Excited levels of a sum of two powers, bounded by tangent power laws

In the continuum in three dimensions, H = −∇² + V(r) (ħ = 1, mass ½), with V(r) = r² + 0.2√r. A level (n,ℓ) has n radial nodes and angular momentum ℓ. Bound (0,5), (1,4), (2,2), (0,8), (3,4), (6,0), (2,8), (0,12) and (8,1), with errors relative to each level's kinetic energy.

Bounds are rounded outwards (lower ones down, upper ones up). Errors and gaps come from the printed numbers.

Here V′ = 0.1/√r + 2r is positive, and V″ = 2 − 0.05/r^(3/2). If V is a convex function of h(r), each tangent c + a h lies below V and bounds every level from below, by min–max. Concavity gives upper bounds. Any contact radius t is valid. The tables round the best t, and give the tangent's a and c, the level in the potential a h, and the bound that results. Errors are measured from the middle of the node count's intervals, in the last table.

For h = −1/r, rV″ + 2V′ = 0.15/√r + 6r is positive, so V is convex in h. Then a = 0.1t^(3/2) + 2t³ and c = 0.3√t + 3t². The Coulomb levels give E ≥ c − 0.25a²/N², with N = n + ℓ + 1. This is best where t³V′ = 0.1t^(5/2) + 2t⁴ equals 2N².
level | N | t | a | c | level of a h | lower | error
(0,5) | 6 | 2.4 | 28.02 | 17.745 | −5.452 | 12.29 | 16%
(1,4) | 6 | 2.4 | 28.02 | 17.745 | −5.452 | 12.29 | 40%
(2,2) | 5 | 2.2 | 21.6223 | 14.9650 | −4.6752 | 10.28 | 67%
(0,8) | 9 | 3 | 54.52 | 27.520 | −9.174 | 18.34 | 11%
(3,4) | 8 | 2.8 | 44.37 | 24.02 | −7.69 | 16.3 | 61%
(6,0) | 7 | 2.6 | 35.57 | 20.76 | −6.46 | 14.3 | 97%
(2,8) | 11 | 3.3 | 72.47 | 33.21 | −10.85 | 22.3 | 38%
(0,12) | 13 | 3.6 | 94.00 | 39.45 | −13.07 | 26.3 | 8.0%
(8,1) | 10 | 3.2 | 66.11 | 31.26 | −10.93 | 20.3 | 92%

For h = r², rV″ − V′ = −0.15/√r is negative, so V is concave in h. Then a = 0.05/t^(3/2) + 1 and c = 0.15√t. The oscillator gives E ≤ c + M√a, with M = 4n + 2ℓ + 3. This is best where t³V′ = 0.1t^(5/2) + 2t⁴ equals 0.5M².
level | M | t | a | c | level of a h | upper | error
(0,5) | 13 | 2.5 | 1.012649 | 0.23717 | 13.08196 | 13.3192 | 0.072%
(1,4) | 15 | 2.7 | 1.01127 | 0.2465 | 15.0843 | 15.331 | 0.17%
(2,2) | 15 | 2.7 | 1.01127 | 0.2465 | 15.0843 | 15.331 | 0.29%
(0,8) | 19 | 3.1 | 1.009161 | 0.26410 | 19.08683 | 19.3510 | 0.037%
(3,4) | 23 | 3.4 | 1.007975 | 0.2766 | 23.0915 | 23.369 | 0.20%
(6,0) | 27 | 3.7 | 1.00703 | 0.2885 | 27.0947 | 27.384 | 0.27%
(2,8) | 27 | 3.7 | 1.00703 | 0.2885 | 27.0947 | 27.384 | 0.11%
(0,12) | 27 | 3.7 | 1.0070253 | 0.28853 | 27.09468 | 27.3833 | 0.021%
(8,1) | 37 | 4.3 | 1.00561 | 0.3110 | 37.1036 | 37.415 | 0.20%

For h = √r, rV″ + V′/2 = 3r is positive, so V is convex in h. Then a = 0.2 + 4t^(3/2) and c = −3t². By scaling, E ≥ c + ε a^(4/5), where ε is a node-count bound for −∇² + √r.
level | ε | t | a | c | level of a h | lower | error
(0,5) | 3.4424 | 2.5 | 16.011 | −18.750 | 31.652 | 12.90 | 6.3%
(1,4) | 3.5727 | 2.6 | 16.9695 | −20.280 | 34.414 | 14.13 | 16%
(2,2) | 3.5024 | 2.6 | 16.9695 | −20.280 | 33.737 | 13.45 | 25%
(0,8) | 4.0231 | 3 | 20.9846 | −27.000 | 45.928 | 18.92 | 4.5%
(3,4) | 4.1726 | 3.2 | 23.097 | −30.72 | 51.43 | 20.7 | 23%
(6,0) | 4.3646 | 3.4 | 25.28 | −34.68 | 57.83 | 23.1 | 31%
(2,8) | 4.5307 | 3.5 | 26.392 | −36.75 | 62.14 | 25.3 | 15%
(0,12) | 4.6425 | 3.6 | 27.522 | −38.880 | 65.841 | 26.96 | 3.1%
(8,1) | 4.9579 | 4 | 32.20 | −48.00 | 79.72 | 31.7 | 31%

A validated node count gives the true levels. They are shown with the gap between the best bounds above and the uncertified kinetic energy and mean radius:
level | E between | envelope gap | ⟨T⟩ | ⟨r⟩
(0,5) | 13.31447 and 13.31448 | 6.4% | 6.54 | 2.49
(1,4) | 15.31791 and 15.31792 | 16% | 7.54 | 2.60
(2,2) | 15.30905 and 15.30906 | 25% | 7.54 | 2.52
(0,8) | 19.34744 and 19.34745 | 4.5% | 9.54 | 3.03
(3,4) | 23.3460 and 23.3461 | 23% | 11.5 | 3.14
(6,0) | 27.3480 and 27.3481 | 32% | 13.5 | 3.30
(2,8) | 27.3694 and 27.3695 | 15% | 13.5 | 3.50
(0,12) | 27.38052 and 27.38053 | 3.1% | 13.5 | 3.63
(8,1) | 37.3779 and 37.3780 | 31% | 18.5 | 3.88

Of the eight steps between these levels in order of energy, the envelopes prove (0,5) < (2,2), (1,4) < (0,8), (0,8) < (3,4) and (0,12) < (8,1). Convexity in −1/r itself (Baumgartner–Grosse–Martin) puts (1,4) above (0,5), in fact by 2.0. Concavity in r² puts (2,2) below (1,4), in fact by 0.0089.